Quenched free energy of a disordered interface between two walls

An interface has heights 0 to 3, and at each step stays level, with weight x, or moves by one. It then gains the weight u at height 0 or v at height 3. Steps are independently of type A with u = 4 or B with u = 2, equally likely, and x = 2 and v = 1 throughout. Bound γ = lim ⟨ln Z⟩/N = −βf per step.

Bounds are rounded outwards (lower ones down, upper ones up), as are the least and greatest ratios below. Gaps come from the printed numbers.

The state is the height. From the old state (row) to the new (column), the transfer matrices are A = [8 1 0 0; 4 2 1 0; 0 1 2 1; 0 0 1 2] and B = [4 1 0 0; 2 2 1 0; 0 1 2 1; 0 0 1 2].

By Jensen, averaging Z itself bounds γ from above: (1/2)A + (1/2)B = [6 1 0 0; 3 2 1 0; 0 1 2 1; 0 0 1 2] has the characteristic polynomial λ⁴ − 12λ³ + 43λ² − 52λ + 15 and top eigenvalue 6.6742, so γ ≤ 1.8983. Multiplying each type's matrix by some c > 0 only adds ⟨ln c⟩ to γ, but can improve this annealed bound (Morita). Annealing shifts the types' frequencies to 0.644 and 0.356, and c = (4, 7) counters that. It gives [60 11 0 0; 30 22 11 0; 0 11 22 11; 0 0 11 22]/2, with eigenvalue 33.8476, and subtracting (1/2) ln 4 + (1/2) ln 7 leaves γ ≤ 1.8558. Such weights on runs of 2, 3 and 4 steps give 1.855683, 1.855682 and 1.855681. From below, ln Z is convex in the entries' logarithms, so each entry may be replaced by its geometric mean: [5.657 1 0 0; 2.828 2 1 0; 0 1 2 1; 0 0 1 2] has eigenvalue 6.3462, and γ ≥ 1.8478.

End the product of matrices with the column e = (4, 4, 1, 1), which doesn't change γ. A step M after the k steps W multiplies Z by a weighted mean of the ratios of WMe's components to We's, whatever came earlier. So the mean logarithms of the least and greatest ratio bound γ.
k = 0: Ae = (36, 25, 7, 3): 3 to 9; Be = (20, 17, 7, 3): 3 to 7. So ln 3 ≤ γ ≤ (1/2) ln 9 + (1/2) ln 7, or 1.098 ≤ γ ≤ 2.072.
k = 1: AAe = (313, 201, 42, 13): 13/3 to 313/36; ABe = (177, 121, 34, 13): 13/3 to 59/12; BAe = (169, 129, 42, 13): 13/3 to 169/20; BBe = (97, 81, 34, 13): 13/3 to 34/7. So ln(13/3) ≤ γ ≤ (1/4) ln(313/36) + (1/4) ln(59/12) + (1/4) ln(169/20) + (1/4) ln(34/7), or 1.466 ≤ γ ≤ 1.868.
k = 2: AAAe = (2705, 1696, 298, 68): 68/13 to 8.643; AABe = (1537, 984, 202, 60): 60/13 to 4.911; ABAe = (1481, 976, 226, 68): 68/13 to 8.368; ABBe = (857, 584, 162, 60): 60/13 to 857/177; BAAe = (1453, 1070, 298, 68): 68/13 to 8.598; BABe = (829, 630, 202, 60): 60/13 to 829/169; BBAe = (805, 638, 226, 68): 68/13 to 805/97; BBBe = (469, 390, 162, 60): 60/13 to 469/97. The unrounded ratios give 1.591 ≤ γ ≤ 1.861.
k = 3: AAAAe = (23336, 14510, 2360, 434): 217/34 to 8.627; AAABe = (13280, 8318, 1448, 322): 161/34 to 4.910; AABAe = (12824, 8102, 1496, 362): 181/30 to 8.344; AABBe = (7440, 4758, 968, 282): 47/10 to 4.841; ABAAe = (12694, 8250, 1734, 434): 217/34 to 8.572; ABABe = (7262, 4778, 1094, 322): 161/34 to 4.904; ABBAe = (7078, 4722, 1158, 362): 181/30 to 8.260; ABBBe = (4142, 2818, 774, 282): 47/10 to 4.834; BAAAe = (12516, 9100, 2360, 434): 217/34 to 8.614; BAABe = (7132, 5244, 1448, 322): 161/34 to 4.909; BABAe = (6900, 5140, 1496, 362): 181/30 to 8.324; BABBe = (4012, 3044, 968, 282): 47/10 to 4.840; BBAAe = (6882, 5344, 1734, 434): 217/34 to 8.550; BBABe = (3946, 3120, 1094, 322): 161/34 to 4.902; BBBAe = (3858, 3112, 1158, 362): 181/30 to 8.227; BBBBe = (2266, 1880, 774, 282): 47/10 to 4.832. The unrounded ratios give 1.688 ≤ γ ≤ 1.858.

Gaps are relative to the plain annealed bound's excess over the last row's midpoint, 0.0426.
k | sequences | γ ≥ | γ ≤ | gap | time
3 | 16 | 1.688 | 1.858 | 399% | <0.01 s
4 | 32 | 1.758 | 1.857 | 232% | <0.01 s
5 | 64 | 1.801 | 1.857 | 131% | <0.01 s
6 | 128 | 1.826 | 1.856 | 70% | <0.01 s
7 | 256 | 1.840 | 1.856 | 38% | <0.01 s
8 | 512 | 1.8475 | 1.8558 | 19% | <0.01 s
10 | 2,048 | 1.8534 | 1.8558 | 5.6% | 0.01 s
12 | 8,192 | 1.85506 | 1.85569 | 1.5% | 0.05 s
14 | 32,768 | 1.85551 | 1.85569 | 0.42% | 0.2 s
16 | 131,072 | 1.855635 | 1.855682 | 0.11% | 0.9 s
18 | 524,288 | 1.855668 | 1.855681 | 0.031% | 4 s

The periodic chain AB = [34 10 1 0; 20 9 4 1; 2 4 6 4; 0 1 4 5] grows at 1.8524 per step, below γ. Long pure stretches, with eigenvalues 8.6188 and 4.8260, give 1.8640, above γ.